12 repelling beads joined by 21 springs

Classical beads a to l move in a plane. Each of the springs ab, ac, ae, bc, bh, bj, cd, cj, de, dl, ef, el, fg, fl, gh, gi, gk, hi, ij, ik, kl has the energy r²/2, and each of the 66 pairs of beads adds −ln r, r being their distance. Springs can cross. Enclose the lowest energy E₀.

Bounds are rounded outwards (lower ones down, upper ones up), the best c down, and energies in other dimensions up. Unless stated otherwise, gaps come from the printed bounds.

For any w > 0, −ln r ≥ m(w) − wr²/2 with m = (1 + ln w)/2, and equality at w = 1/r². Giving each pair a weight w leaves Σ m(w) plus a quadratic form in the positions, with the matrix Ω = L − L(w), where L is the springs' graph Laplacian and L(w) that of the weights. So Ω ⪰ 0 proves E₀ ≥ Σ m(w).

Equal weights. The degrees are 3, 4, 4, 3, 4, 3, 4, 3, 4, 3, 3, 4, and det(λ − L) = λ(λ − 3)²(λ − 6)(λ² − 8λ + 14)(λ³ − 11λ² + 35λ − 27)². Its lowest nonzero root, 1.1338, must cover the eigenvalue 12w of L(w), so w = 0.09448 (rounded down) and E₀ ≥ −44.86.

Paths. There are 21, 27, 18 pairs at graph distances D = 1, 2, 3. Try w = c/D². By Cauchy–Schwarz a pair's r² is at most D times the sum of r² along a shortest path, so it loads each spring there by c/D, shared equally among such paths. The loads, divided by c, are
ae bh cd fg ij kl: 1 + 4/2 + 4/3 = 4.3333
ab cj dl ef gh ik: 1 + (5/2)/2 + 3/3 = 3.25
bc el gi: 1 + 2/2 + 2/3 = 2.6667
ac bj de fl gk hi: 1 + (3/2)/2 + 1/3 = 2.0833
Loads up to 1 keep Ω ⪰ 0, so c ≈ 0.2308. The unrounded c gives m ≈ −0.2332, −0.9263, −1.3318 and E₀ ≥ −53.88. Testing Ω directly allows c = 0.3688, for −38.41.

Free weights. E is convex in the Gram matrix of the beads, so its minimum in 11 dimensions is easy to find, and its unrounded distances give the best w, here rounded down.
pairs | D | r | w | m | r in 2D
ab cj dl ef gh ik | 1 | 1.833 | 0.297 | −0.1070 | 1.98
ac bj de fl gk hi | 1 | 1.197 | 0.697 | 0.3195 | 0.92
ae bh cd fg ij kl | 1 | 2.292 | 0.19 | −0.3304 | 2.38
bc el gi | 1 | 1.378 | 0.526 | 0.1788 | 1.08
ad fk hj | 2 | 2.119 | 0.222 | −0.2525 | 1.59
af ah dj dk fh jk | 2 | 3.626 | 0.076 | −0.7885 | 3.87
aj df hk | 2 | 2.737 | 0.133 | −0.5087 | 2.82
al bd ch ek fi gj | 2 | 3.319 | 0.0907 | −0.7001 | 3.23
be bg ci cl eg il | 2 | 3.478 | 0.0826 | −0.7469 | 3.67
bi ce gl | 2 | 2.846 | 0.123 | −0.5478 | 3.01
ag bf ck di eh jl | 3 | 4.100 | 0.0594 | −0.9117 | 4.35
ai bk cf dg ej hl | 3 | 3.965 | 0.0635 | −0.8784 | 4.15
ak dh fj | 3 | 4.345 | 0.0529 | −0.9697 | 4.41
bl cg ei | 3 | 3.980 | 0.0631 | −0.8815 | 4.09
Ω has the diagonal 1.043, 1.725, 1.725, 1.043, 1.725, 1.043, 1.725, 1.043, 1.725, 1.043, 1.043, 1.725, and exact elimination finds only the positive pivots 1.04, 1.25, 1.27, 0.651, 0.747, 0.626, 0.815, 0.09, 0.09, 0.003, 0.007. So E₀ ≥ −33.81. Weights of 14 digits (<0.01 s) give −33.76, and with the best of 150 descents in 2D,
−33.76 ≤ E₀ ≤ −32.86.

Relative to the spring energy, which the virial theorem fixes at 33, the gap is 36% with equal weights, 64% with paths, 17% with the best c and 2.7% with free weights. The relaxed optimum spans 3 dimensions (numerically), with Σx² = 25.2, 25.2, 3.11 along its principal axes. The trial has Σx² = 28.5, 28.5. Of the gap, from unrounded values, 6.5% is the quadratic form Ω, and the tangents lose 93.5%, led by the rows of ac (38.0%), ad (22.9%) and bc (16.5%). The best energies found in 1D (−16.03) and in 3D (−33.75) obey the same bound.